Checking a proposed bound for six Pauli strings on five qubits

Each site has a spin ½ with Pauli matrices X, Y, Z, and a string is a product of these. A bound on the lowest eigenvalue E₀ is claimed by adding the numbered lines. Is the proof sound, and is the claim true?
  (a) H = 2Z₃ + Z₄ + X₁Z₅ − Z₁Y₅ + 2Y₂Z₄ − 2X₄Y₅
    (1) 2Z₃ ≥ −2
    (2) Z₄ + 2Y₂Z₄ − 2X₄Y₅ ≥ −3, as these anticommute
    (3) X₁Z₅ ≥ −1
    (4) −Z₁Y₅ ≥ −1
    Claim: E₀ ≥ −7
  (b) H = Z₃ − 2Z₄ + 2X₁Z₅ − Z₁Y₅ + Y₂Z₄ − X₄Y₅
    (1) Z₃ ≥ −1
    (2) Y₂Z₄ ≥ −1
    (3) −2Z₄ + 2X₁Z₅ − X₄Y₅ ≥ −3, as these anticommute
    (4) −Z₁Y₅ ≥ −1
    Claim: E₀ ≥ −6
  (c) H = Z₃ − Z₄ − X₁Z₅ − Z₁Y₅ − Y₂Z₄ − X₄Y₅
    (1) Z₃ ≥ −1
    (2) −Y₂Z₄ ≥ −1
    (3) −Z₄ − X₁Z₅ − X₄Y₅ ≥ −√3, as these anticommute
    (4) −Z₁Y₅ ≥ −1
    Claim: E₀ ≥ −3 − √3
  (d) H = −3Z₃ + Z₄ − 2X₁Z₅ − 3Z₁Y₅ + 2Y₂Z₄ − 2X₄Y₅
    (1) −3Z₃ ≥ −3
    (2) Z₄ ≥ −1
    (3) 2Y₂Z₄ ≥ −2
    (4) −2X₁Z₅ − 2X₄Y₅ ≥ −2√2, as these anticommute
    (5) −3Z₁Y₅ ≥ −3
    Claim: E₀ ≥ −9 − 2√2

Proved bounds are rounded outwards (lower ones down, upper ones up). Percentages come from the rounded numbers as printed.

(a) Line by line:
(1) (2Z₃)² = 4, so the minimum is −2.
(2) Z₄ and Y₂Z₄ commute, and leave the cross term 2(Z₄)(2Y₂Z₄) = 4Y₂. The square is 9 + 4Y₂, so the minimum is −√13, not −3.
(3) (X₁Z₅)² = 1, so the minimum is −1.
(4) (−Z₁Y₅)² = 1, so the minimum is −1.
The left sides add up to H. With line (2) corrected, the argument proves only E₀ ≥ −2 − √13 − 1 − 1 = −4 − √13 ≥ −7.6056, against the claimed −7.

For an upper bound, take these blocks side by side (unnormalized, with Z = 1 on ↑):
  −i|↑↑↑⟩ + |↑↑↓⟩ − 4i|↑↓↑⟩ + 4|↑↓↓⟩ − i|↓↑↑⟩ − |↓↑↓⟩ + 4i|↓↓↑⟩ + 4|↓↓↓⟩ on sites 1, 4 and 5, with ⟨Z₄⟩ = ⟨X₁Z₅⟩ = −15/17, ⟨Z₁Y₅⟩ = 1, ⟨X₄Y₅⟩ = 8/17
  |↑⟩ + i|↓⟩ on site 2, with ⟨Y₂⟩ = 1
  |↓⟩ on site 3, with ⟨Z₃⟩ = −1
A term's mean is the product of its parts' means in the blocks. This gives ⟨H⟩ = 2·(−1) − 15/17 − 15/17 − 1 + 2·(−15/17) − 2·(8/17) = −127/17 ≤ −7.4705. That is below the claimed bound, so the claim is false.

Hence −7.6056 ≤ E₀ ≤ −7.4705, a gap of 1.8% of the trial energy's depth below the spectrum's mean (at 0). Numerically (uncertified) E₀ ≈ −7.4721, so the lower bound has 99% of the slack.

(b) Line by line:
(1) (Z₃)² = 1, so the minimum is −1.
(2) (Y₂Z₄)² = 1, so the minimum is −1.
(3) Z₄ and X₁Z₅ commute, and leave the cross term 2(−2Z₄)(2X₁Z₅) = −8X₁Z₄Z₅. The square is 9 − 8X₁Z₄Z₅, so the minimum is −√17, not −3.
(4) (−Z₁Y₅)² = 1, so the minimum is −1.
The left sides add up to H. With line (3) corrected, the argument proves only E₀ ≥ −1 − 1 − √17 − 1 = −3 − √17 ≥ −7.1232, against the claimed −6.

For an upper bound, start from the state with Y₂ = Z₃ = X₁Z₅ = −1, Z₄ = Z₁Y₅ = 1. With c = cos θ and s = sin θ, U = exp(iθG/2) has U†PU = cP + i·sPG if P anticommutes with G. Apply U for
  G = Y₄Y₅, c₁ = 40/41, s₁ = −9/41
Only products of the fixed strings have nonzero means in the starting state, so ⟨Z₃⟩ = −1, ⟨Z₄⟩ = c₁ = 40/41, ⟨X₁Z₅⟩ = ⟨Y₂Z₄⟩ = −c₁ = −40/41, ⟨Z₁Y₅⟩ = 1, ⟨X₄Y₅⟩ = −s₁ = 9/41. This gives ⟨H⟩ = −1 − 2·(40/41) + 2·(−40/41) − 1 − 40/41 − 9/41 = −291/41 ≤ −7.0975. That is below the claimed bound, so the claim is false.

Hence −7.1232 ≤ E₀ ≤ −7.0975, a gap of 0.36% of the trial energy's depth below the spectrum's mean (at 0). Numerically E₀ ≈ −7.0990, so the lower bound has 94% of the slack.

(c) Line by line:
(1) (Z₃)² = 1, so the minimum is −1.
(2) (−Y₂Z₄)² = 1, so the minimum is −1.
(3) Z₄ and X₁Z₅ commute, and leave the cross term 2(−Z₄)(−X₁Z₅) = 2X₁Z₄Z₅. The square is 3 + 2X₁Z₄Z₅, so the minimum is −√5, not −√3.
(4) (−Z₁Y₅)² = 1, so the minimum is −1.
The left sides add up to H. With line (3) corrected, the argument proves only E₀ ≥ −1 − 1 − √5 − 1 = −3 − √5 ≥ −5.2361, against the claimed −3 − √3 ≈ −4.7321.

For an upper bound, take these blocks side by side:
  6|↑↑↑⟩ + 6i|↑↑↓⟩ + |↑↓↑⟩ + i|↑↓↓⟩ + 6|↓↑↑⟩ − 6i|↓↑↓⟩ − |↓↓↑⟩ + i|↓↓↓⟩ on sites 1, 4 and 5, with ⟨Z₄⟩ = ⟨X₁Z₅⟩ = 35/37, ⟨Z₁Y₅⟩ = 1, ⟨X₄Y₅⟩ = 12/37
  |↑⟩ + i|↓⟩ on site 2, with ⟨Y₂⟩ = 1
  |↓⟩ on site 3, with ⟨Z₃⟩ = −1
This gives ⟨H⟩ = −1 − 35/37 − 35/37 − 1 − 35/37 − 12/37 = −191/37 ≤ −5.1621. That is below the claimed bound, so the claim is false.

Hence −5.2361 ≤ E₀ ≤ −5.1621, a gap of 1.4% of the trial energy's depth below the spectrum's mean (at 0). Numerically E₀ ≈ −5.1623, so the lower bound has over 99% of the slack.

(d) Line by line:
(1) (−3Z₃)² = 9, so the minimum is −3.
(2) (Z₄)² = 1, so the minimum is −1.
(3) (2Y₂Z₄)² = 4, so the minimum is −2.
(4) (−2X₁Z₅ − 2X₄Y₅)² = 8, so the minimum is −2√2.
(5) (−3Z₁Y₅)² = 9, so the minimum is −3.
The left sides add up to H. So the proof is sound, and E₀ ≥ −9 − 2√2 ≥ −11.8285.

For an upper bound, take these blocks side by side:
  −i|↑↑↑⟩ + |↑↑↓⟩ − 5i|↑↓↑⟩ + 5|↑↓↓⟩ + i|↓↑↑⟩ + |↓↑↓⟩ − 5i|↓↓↑⟩ − 5|↓↓↓⟩ on sites 1, 4 and 5, with ⟨Z₄⟩ = −12/13, ⟨X₁Z₅⟩ = 12/13, ⟨Z₁Y₅⟩ = 1, ⟨X₄Y₅⟩ = 5/13
  |↑⟩ + i|↓⟩ on site 2, with ⟨Y₂⟩ = 1
  |↑⟩ on site 3, with ⟨Z₃⟩ = 1
This gives ⟨H⟩ = −3 − 12/13 − 2·(12/13) − 3 + 2·(−12/13) − 2·(5/13) = −148/13 ≤ −11.3846.

Hence −11.8285 ≤ E₀ ≤ −11.3846, a gap of 3.9% of the trial energy's depth below the spectrum's mean (at 0). Numerically E₀ ≈ −11.3852, so the lower bound has over 99% of the slack.